Using the spin of an open shell in a 2-RDM bound: the out-of-plane π and unpaired electrons of the radical [CH]=CSC#N with its H6–C1–C2–S dihedral at 65°

The radical C₃H₂NS (SMILES [CH]=CSC#N, with its heavy atoms numbered from the left), turned about its C1–C2 bond so that the dihedral H6–C1–C2–S is 65° (from 0°). Bond lengths in Å: C1–C2 1.26; C4–N 1.15. We keep 7 electrons in 6 localized ROHF/6-31G orbitals of the doublet, and freeze the other 36. Filled in the mean field: 1 = π(C4–N), 2 = π(C1–C2), 3 = p(S). Half filled: 4 = p(C1). Empty: 5 = π*(C1–C2), 6 = π*(C4–N).

H = Σ h_pq E_pq + ½ Σ (pq|rs)(E_pq E_rs − δ_qr E_ps), where E_pq = a_p†a_q + b_p†b_q, and a and b annihilate up and down electrons. Our bounds are for this finite model, defined by these rounded integrals, with h_pq = h_qp, (pq|rs) = (qp|rs) = (rs|pq) and all others zero. Repulsion integrals under 4 were replaced by their mean field. All energies are in millihartree.
h11 = −1956, h22 = −2052, h33 = −1964, h44 = −1915, h55 = −1739, h66 = −1588, h12 = −2, h13 = −68, h14 = 1, h15 = −9, h16 = −107, h23 = −41, h25 = −8, h26 = 1, h34 = −1, h35 = 18, h36 = −12, h45 = −7, h46 = 11, h56 = −12
(11|11) = 526, (11|22) = 157, (11|33) = 227, (11|44) = 162, (11|55) = 158, (11|66) = 520, (22|22) = 469, (22|33) = 211, (22|44) = 399, (22|55) = 477, (22|66) = 164, (33|33) = 457, (33|44) = 205, (33|55) = 218, (33|66) = 257, (44|44) = 491, (44|55) = 415, (44|66) = 169, (55|55) = 506, (55|66) = 166, (66|66) = 541
(13|13) = 6, (16|16) = 156, (24|24) = 16, (25|25) = 143, (34|34) = 4, (35|35) = 9, (36|36) = 23, (45|45) = 16
(11|13) = −5, (11|15) = −11, (11|16) = −38, (11|26) = −5, (11|35) = 9, (11|36) = 56, (11|46) = −5, (11|56) = 4, (22|15) = 7, (22|16) = 18, (22|26) = 4, (22|35) = −31, (22|36) = −9, (33|13) = 10, (33|16) = 46, (33|23) = 4, (33|24) = 4, (33|25) = −34, (33|35) = 33, (33|36) = −46, (33|56) = −8, (44|15) = 6, (44|16) = 17, (44|23) = −10, (44|24) = −7, (44|25) = 82, (44|26) = 4, (44|35) = −24, (44|36) = −7, (44|45) = 5, (55|15) = 7, (55|16) = 18, (55|26) = 4, (55|35) = −33, (55|36) = −11, (66|15) = −10, (66|16) = −14, (66|25) = −5, (66|26) = −5, (66|35) = 12, (66|36) = 54, (66|46) = −5
(13|16) = 29, (15|16) = 4, (16|25) = −4, (16|36) = −8, (16|56) = −5, (23|25) = −17, (24|25) = −7, (24|45) = 13, (25|35) = −5, (25|36) = 7, (25|45) = 5, (35|36) = −5

How cheaply can we narrow the window on the energy E of the lowest doublet, and how much comes from its spin alone? The variational 2-RDM (two-electron reduced density matrix) lower bound, or bootstrap, is a semidefinite program. Its unknowns are the one- and two-body moments (expectation values), and it minimizes ⟨H⟩ under conditions that the true state meets. The moments that it finds, the minimizer, need not be those of any state. They can be taken real, and averaged over spin rotations. For an open shell, averaging over rotations makes the program smaller but the bound weaker. We start with the sum rules ⟨N⟩ = 7, ⟨E_pq N⟩ = 7⟨E_pq⟩ and ⟨S²⟩ = ¾, and with ⟨O†O⟩ ≥ 0 for every O that removes two electrons (the P condition), adds two (Q) or moves one (G). Our plan from the start is to take the state with Sz = S in place of the average over rotations. In the first step we compare that with some cheap conditions, and then we set a target for the gap. At each later step we try further conditions, going on to larger ones, up to a limit, if none gains much. We shortlist them by their results, and from that list keep the cheapest that meets the target, or else the cheapest that gains at least three quarters as much as the best.

For orbital 1, say, α1 = a1†a1, β1 = b1†b1, α1′ = 1 − α1, n1 = E11, m1 = 2 − n1, q1 = n1 − 1, S1 is its spin, and s1 projects on single occupation. A configuration lists the number of electrons in each orbital. The upper bound comes from a trial state, here the lowest doublet eigenvector, at −8585.010. Its main configurations, with their weights rounded down, are 222100 92.6%, 202120 3.5%, 022102 2.8%, 212110 0.51%, 002122 0.10%, 121102 0.06%. Numbers are computed in floating point unless they are called proved. Proved bounds are rounded outwards. Unproved energies and gains can be off by 1 in their last digit, as we round them so that they add up. Working uses the printed numbers, an expectation value given without working uses the unrounded moments, and a 0 may be a small number rounded.

Step 1. P, Q and G give −8586.608, which leaves a gap of 1.598. We show a few of the moments, rounded, in units of 10⁻⁴. We mostly pick ones that differ a lot from the trial state's, or that a test below depends on.
moment | meaning | trial state | minimizer
S1·S4 | spin correlation of π(C4–N) and p(C1) | 0 | −175
S2·S4 | spin correlation of π(C1–C2) and p(C1) | −28 | 114
S2·S6 | spin correlation of π(C1–C2) and π*(C4–N) | 0 | −1
S4·S5 | spin correlation of p(C1) and π*(C1–C2) | −27 | 110
S4·S6 | spin correlation of p(C1) and π*(C4–N) | 0 | −69
E52 | an electron from π(C1–C2) to π*(C1–C2) | 11 | 2
E52² | a pair from π(C1–C2) to π*(C1–C2) | −3768 | −3853
Against the trial state, the minimizer changes the terms of H that move no electrons by +1.89. Among the others, it saves most on moving a pair from π(C1–C2) to π*(C1–C2) (−1.21), then an electron from π(C1–C2) to π*(C1–C2) (−0.97), then two electrons from π(C1–C2) and p(S) to π*(C1–C2) and π*(C4–N) (−0.40).

In this step we search separately for inequalities that involve the total spin, and reserve up to two numbered tests for them, even if other kinds of test promise more. To find the other numbered tests, we scan thousands of simple inequalities and equations at the minimizer, and pick a few that it breaks, favouring short ones with a large estimated gain. For contrast, we sometimes add one that it meets.

(1) While π(C1–C2) holds one electron, the other orbitals have spin 0 or 1, to make ½ in all. Then S2·S = ½(S² + S2² − (S − S2)²) is ¾ or −¼. So S2·S ≤ ¾ s2.
⟨S2·S⟩ = ⟨¾ s2 + S1·S2 + S2·S3 + S2·S4 + S2·S5 + S2·S6⟩ = ¾(44) + (−4) + (−7) + 114 + 11 + (−1) = 146
⟨¾ s2 − S2·S⟩ = ¾(44) − 146 = −113, which is impossible. The trial state gives 19. Mixing in 113/132 ≈ 86% of the trial state would repair it, so alone it can close at most that much of the gap.

(2) Let T = S2 + S5, the spin of π(C1–C2) and π*(C1–C2), and R = S − T. They must couple to spin ½, so T·S = ½(S² + T² − R²) is 0 if T² = 0, and otherwise has these ranges: T² = ¾, −¼ to ¾; T² = 2, −½ to 1. So T² − T·S ≥ 0.
⟨T·R⟩ = ⟨S1·S2 + S2·S3 + S2·S4 + S2·S6 + S1·S5 + S3·S5 + S4·S5 + S5·S6⟩ = −4 + (−7) + 114 + (−1) + (−5) + (−1) + 110 + (−1) = 205
With T·S = T² + T·R, ⟨T² − T·S⟩ = ⟨−T·R⟩ = −205, which is impossible. The trial state gives 59.

(3) An odd number of electrons in p(C1) leaves a net spin. With Y = q4 and T = 2 S1 + S4 + 2 S6, Y + 2Tz is odd, so its square is at least 1, and averaging over rotations gives 3Y² + 4T² ≥ 3.
⟨Y²⟩ = ⟨1 − s4⟩ = 10000 − 9977 = 23
⟨T²⟩ = ⟨3 s1 + ¾ s4 + 3 s6 + 4 S1·S4 + 8 S1·S6 + 4 S4·S6⟩ = 3(15) + ¾(9977) + 3(6) + 4(−175) + 8(0) + 4(−69) ≈ 6570
⟨3Y² + 4T² − 3⟩ = 3(23) + 4(6570) − 30000 = −3651, which is impossible. The trial state gives 122.

Erdahl's T1 condition is ⟨O†O + OO†⟩ ≥ 0 for any sum O of products of three annihilators. The three-body terms cancel. T2 is like T1, but for products of a creator followed by two annihilators. Braces limit O to some orbitals. Three sets in braces give the orbitals for each of O's three factors. Doublet or quartet limits O to that spin. We can ask that a few orbitals have a positive reduced density matrix, with only the electron numbers and spins that the other orbitals can complete. Its higher moments are new unknowns, shared with any other condition on those orbitals.
A condition's cost is its number of Lagrange multipliers: one for an equation or inequality, and r(r + 1)/2 for each spin block with r rows, which makes 2034 for P, Q and G. Its least eigenvalue is that of its matrix at the current minimizer, in the moments' units, with a row for each distinct product of operators. Its gain is the rise in the bound when we add it and solve again. A density matrix has a row for each allowed state. Higher moments are chosen to make the least eigenvalue as large as possible, even where kept conditions share them.
Instead of averaging over rotations, we can take the member |ψ⟩ of the multiplet with Sz = S. Its up and down moments are then separate unknowns, the sum rules say that N↑ − 4, N↓ − 3 and S₊ = Σ a_p†b_p annihilate it, and each block has one change in Sz instead of one spin.
To search for good orbitals for a type of condition, we estimate the gains of many choices, solve with up to three of the most promising, and list the best. Other candidates may just take the orbitals of a numbered test. In all we solve with 12 conditions, and list 10.
condition | cost | least eigenvalue | gain
(1) alone | 1 | – | 0.166
(1) for every choice of orbitals | 6 | – | 0.362
T1 on {4}{2,5}{2,5} | 11 | −215 | 1.007
(2) for every choice of orbitals | 15 | – | 0.334
doublet T2 on {2,5}†{4}{2,5} | 36 | −231 | 0.835
(3) for every choice of orbitals | 60 | – | 0.329
density matrix of {1,4,6} | 104 | −6.9 | 0.339
T2 on {2,4,5}†{2,5}{2,4,5} | 345 | −232 | 1.160
quartet T2 on {1,2,4,5,6} | 1275 | −112 | 0.786
P, Q and G for Sz = S | 5772 | – | 1.369
Taking Sz = S gains most in this table, but we put a low cap on the others' cost. Adding all of T1 instead would gain 1.456 at a cost of 2695. As planned, we take Sz = S from now on, and the gap falls to 0.229. We set a target of 0.02.

Step 2. The unit is now 10⁻⁵.
moment | meaning | trial state | minimizer
m3n6 | holes in p(S) times electrons in π*(C4–N) | 265 | 393
n5n6 | electrons in π*(C1–C2) times electrons in π*(C4–N) | 527 | 1343
α4 − β4 | spin density of p(C1) | 99243 | 99201
α5 − β5 | spin density of π*(C1–C2) | 388 | 417
E63² | a pair from p(S) to π*(C4–N) | −3086 | −3850

(4) X = β1′ + β3′ − β6 takes integer values, so X(X − 1) ≥ 0.
⟨½X(X − 1)⟩ = ⟨β6 + β1′β3′ − β1′β6 − β3′β6⟩ = 3090 + 31 − 3027 − 104 = −10, which is impossible. The trial state gives 1.4.

(5) In a doublet, the spins of p(C1) and π*(C1–C2) are correlated equally along every axis, since S4·S5 − 3 S4z S5z has spin 2, which can't couple ½ to ½.
⟨S4·S5 − 3 S4z S5z⟩ = ⟨−½ α4α5 + ½ β4α5 + ½ α4β5 − a4†b5†b4a5 − ½ β4β5⟩ = −½(3921) + ½(389) + ½(3868) − 183 − ½(21) = −25.5, which is impossible.

T2′ extends T2 by letting each of its two squares add its own single annihilators, on any of the same orbitals, to O. Spin-resolved P, Q and G count only the part of O|ψ⟩ whose spin equals its Sz = M ≥ 0. With O′ = [S₊, O] and O″ = [S₊, O′], its squared norm is ⟨O†O⟩ − ⟨O′†O′⟩/(2M + 2) + ⟨O″†O″⟩/(2(2M + 2)(2M + 3)). The quadrupole sum rules say that all two-body operators of spin 2 have zero expectation in a doublet.
We solve with 15 conditions, and list 11.
condition | cost | least eigenvalue | gain
(4) alone | 1 | – | 0.009
(4) for every choice of orbitals | 20 | – | 0.010
T2 on {1,4} | 116 | −33 | 0.000
quadrupole sum rules | 120 | – | 0.023
T2′ on {1,4} | 216 | −33 | 0.000
T1 on {1,3}{1,6}{3,5,6} | 400 | −42 | 0.082
spin-resolved Q | 786 | −3.3 | 0.004
spin-resolved P | 786 | −11 | 0.002
density matrices of {1,3,6}, {1,5,6}, {2,4,5} and {2,5,6} | 872 | – | 0.097
T2 on {6}†{1,2,5,6}{1,2,3,5,6} | 1300 | −86 | 0.012
spin-resolved G | 3294 | −83 | 0.022
We keep T1 on {1,3}{1,6}{3,5,6}, and the gap falls to 0.147.

Step 3.
moment | meaning | trial state | minimizer
m1n5 | holes in π(C4–N) times electrons in π*(C1–C2) | 511 | 995
n5n6 | electrons in π*(C1–C2) times electrons in π*(C4–N) | 527 | 1086
α4 − β4 | spin density of p(C1) | 99243 | 99215
α5 − β5 | spin density of π*(C1–C2) | 388 | 399
E53² | a pair from p(S) to π*(C1–C2) | −1321 | −2266

(6) In a doublet, the spins of π(C1–C2) and π*(C1–C2) are correlated equally along every axis, since 3 S2z S5z − S2·S5 has spin 2, which can't couple ½ to ½.
⟨3 S2z S5z − S2·S5⟩ = ⟨−½ α2′α5 + ½ β2′α5 + ½ α2′β5 + a2†b5†b2a5 − ½ β2′β5⟩ = −½(3867) + ½(4118) + ½(3747) + (−84) − ½(3845) = −7.5, which is impossible.

We solve with 20 conditions, and list 12. From a long list like this one we also drop some at random, but never the best of all.
condition | cost | least eigenvalue | gain
quadrupole sum rules | 120 | – | 0.010
T1 on {3,5}{2,3,4}{2,4,5} | 526 | −12 | 0.012
density matrices of {1,3,6}, {2,4,5} and {2,5,6} | 654 | – | 0.014
spin-resolved P | 786 | −7.4 | 0.001
spin-resolved Q | 786 | −5.1 | 0.002
density matrices of {1,3,6}, {1,5,6}, {2,4,5} and {2,5,6} | 872 | – | 0.024
density matrices of {1,2,6}, {1,3,6}, {2,4,5} and {2,5,6} | 872 | – | 0.015
T2 on {6}†{2,5,6}{1,2,3,6} | 960 | −64 | 0.003
T1 on {1,2,3,5,6} | 2660 | −76 | 0.053
spin-resolved G | 3294 | −58 | 0.013
T2′ on {1,2,3,5,6}†{6}{1,2,3} | 3320 | −19 | 0.004
T2 on {1,2,3,5,6}†{1,6}{1,3,6} | 3320 | −29 | 0.008
We keep T1 on {1,2,3,5,6}, and the gap falls to 0.094.

Step 4. The unit is now 10⁻⁶.
moment | meaning | trial state | minimizer
α4 − β4 | spin density of p(C1) | 992426 | 992210
α6 − β6 | spin density of π*(C4–N) | 6 | 61
S1·S2 | spin correlation of π(C4–N) and π(C1–C2) | −1 | 61
S1·S4 | spin correlation of π(C4–N) and p(C1) | −5 | −85
E53² | a pair from p(S) to π*(C1–C2) | −13208 | −17989
Against the trial state, the minimizer changes the terms of H that move no electrons by +0.179. Among the others, it saves most on moving a pair from p(S) to π*(C1–C2) (−0.043), then two electrons from π(C1–C2) and p(S) to π*(C1–C2) and π*(C4–N) (−0.037), then a pair from p(S) to π*(C4–N) (−0.034).

(7) An orbital that is empty or doubly occupied acts as a spin ½ (Anderson's pseudospin), which adding a pair flips. W = ¼[(n1 − 1)(n4 − 1) − (E14² + E41²)] is a product of the pseudospins of π(C4–N) and p(C1). It is ¼ or −¾ if neither is singly occupied, and otherwise 0. So W ≤ ¼(1 − s4).
⟨¼(1 − s4) − W⟩ = ⟨½ − ¼ α1′ − ¼ β1′ − ½ α4 − ½ β4 + ¼ α1′α4 + ¼ β1′α4 + ¼ α1′β4 + ¼ β1′β4 + ½ α4β4 + a4†b4†b1a1⟩ = 500000 − ¼(30258) − ¼(30308) − ½(996184) − ½(3974) + ¼(29405) + ¼(29348) + ¼(737) + ¼(897) + ½(303) + (−1) = 26.75, so it holds. The trial state gives 69.

We solve with 15 conditions, and list 11.
condition | cost | least eigenvalue | gain
quadrupole sum rules | 120 | – | 0.005
T2′ on {1,2} | 216 | 360 | 0.000
spin-resolved P | 786 | −42 | 0.001
spin-resolved Q | 786 | −15 | 0.001
density matrices of {1,3,6}, {1,5,6}, {2,4,5} and {2,5,6} | 872 | – | 0.007
density matrices of {1,2,4}, {1,4,5}, {1,4,6} and {4,5,6} | 872 | – | 0.002
T2 on {2,5,6}†{4,5}{2,4,6} | 2592 | −238 | 0.000
spin-resolved G | 3294 | −408 | 0.007
T2 on {2,3,4,5,6}†{4,5}{2,4,6} | 7130 | −300 | 0.005
T2 on {1,2,4,5,6}†{4,5}{3,4,5,6} | 7960 | −278 | 0.003
all of T1 | 8610 | −399 | 0.042
We keep all of T1, and the gap falls to 0.052.

Step 5. The unit is now 10⁻⁵.
moment | meaning | trial state | minimizer
m1m2 | holes in π(C4–N) times holes in π(C1–C2) | 486 | 282
m2n6 | holes in π(C1–C2) times electrons in π*(C4–N) | 513 | 316
α3 − β3 | spin density of p(S) | 14 | 18
α4 − β4 | spin density of p(C1) | 99243 | 99232
E61² | a pair from π(C4–N) to π*(C4–N) | −33908 | −33925

(8) In a doublet, the spins of π(C4–N) and p(C1) are correlated equally along every axis, since 3 S1z S4z − S1·S4 has spin 2, which can't couple ½ to ½.
⟨3 S1z S4z − S1·S4⟩ = ⟨−½ α1′α4 + ½ β1′α4 + ½ α1′β4 + a1†b4†b1a4 − ½ β1′β4⟩ = −½(2996) + ½(2994) + ½(27) + 1 − ½(34) = −3.5, which is impossible.

We solve with 9 conditions, and list 8.
condition | cost | least eigenvalue | gain
quadrupole sum rules | 120 | – | 0.002
spin-resolved P | 786 | −0.59 | 0.000
spin-resolved Q | 786 | −1.3 | 0.001
density matrices of {1,2,3}, {1,2,4}, {1,2,5} and {1,4,5} | 872 | – | 0.000
T2′ on {1,4,5} | 1896 | −1.7 | 0.000
spin-resolved G | 3294 | −19 | 0.002
T2 on {1,3,5,6} | 8432 | −6.8 | 0.001
T2 on {1,2,3,6}†{1,2,5,6}{1,3,5,6} | 19196 | −11 | 0.017
We keep T2 on {1,2,3,6}†{1,2,5,6}{1,3,5,6}, and the gap falls to 0.035.

Step 6.
moment | meaning | trial state | minimizer
m1m2 | holes in π(C4–N) times holes in π(C1–C2) | 486 | 384
m2n6 | holes in π(C1–C2) times electrons in π*(C4–N) | 513 | 416
α3 − β3 | spin density of p(S) | 14 | 19
α4 − β4 | spin density of p(C1) | 99243 | 99229
E52 | an electron from π(C1–C2) to π*(C1–C2) | 115 | 117

The Brillouin conditions are ⟨[H, E_pq]⟩ = 0, which holds in any eigenstate.
condition | cost | least eigenvalue | gain
Brillouin conditions | 15 | – | 0.000
quadrupole sum rules | 120 | – | 0.001
spin-resolved P | 786 | −0.89 | 0.000
spin-resolved Q | 786 | −0.76 | 0.000
density matrices of {1,2,3}, {1,2,4}, {1,2,5} and {1,4,5} | 872 | – | 0.000
spin-resolved G | 3294 | −6.6 | 0.001
T2 on {1,2,4,5} | 8432 | −1.6 | 0.000
T2 on {1,3,5,6}†{1,2,3,5,6}{1,2,3,5,6} | 21380 | −2.7 | 0.003
T2′ on {1,2,3,5,6} | 36960 | −8.9 | 0.021
We keep T2′ on {1,2,3,5,6}, and the gap falls to 0.014.

That meets the target. All three spin-resolved conditions and the quadrupole sum rules, in place of our additions, would leave 0.193. Leaving out each addition in turn would lose 0.000, 0.000, 0.014, 0.000 and 0.021. So T2 on {1,2,3,6}†{1,2,5,6}{1,3,5,6}, the costliest that the target can spare, could now be dropped, which would save 19196 and leave a gap of 0.014. For comparison, P, Q and G for Sz = S would leave 0.052 with all of T1 at a cost of 8610, or 0.001 with all of T2′ at a cost of 109632.

For the conditions that we kept, the Lagrange multipliers write H as a constant plus terms with nonnegative expectation values (a sum-of-squares certificate, too long to print). Rounding them and the trial state, checking in exact arithmetic and rounding the result outwards proves −8585.024 ≤ E ≤ −8585.009.
Evaluating the certificate in the trial state shows where the remaining gap is, rounded so as to add up: 0.001 in Q, 0.004 in G, 0.004 in all of T1 and 0.005 in T2′ on {1,2,3,5,6}. The other conditions have under 0.001 each.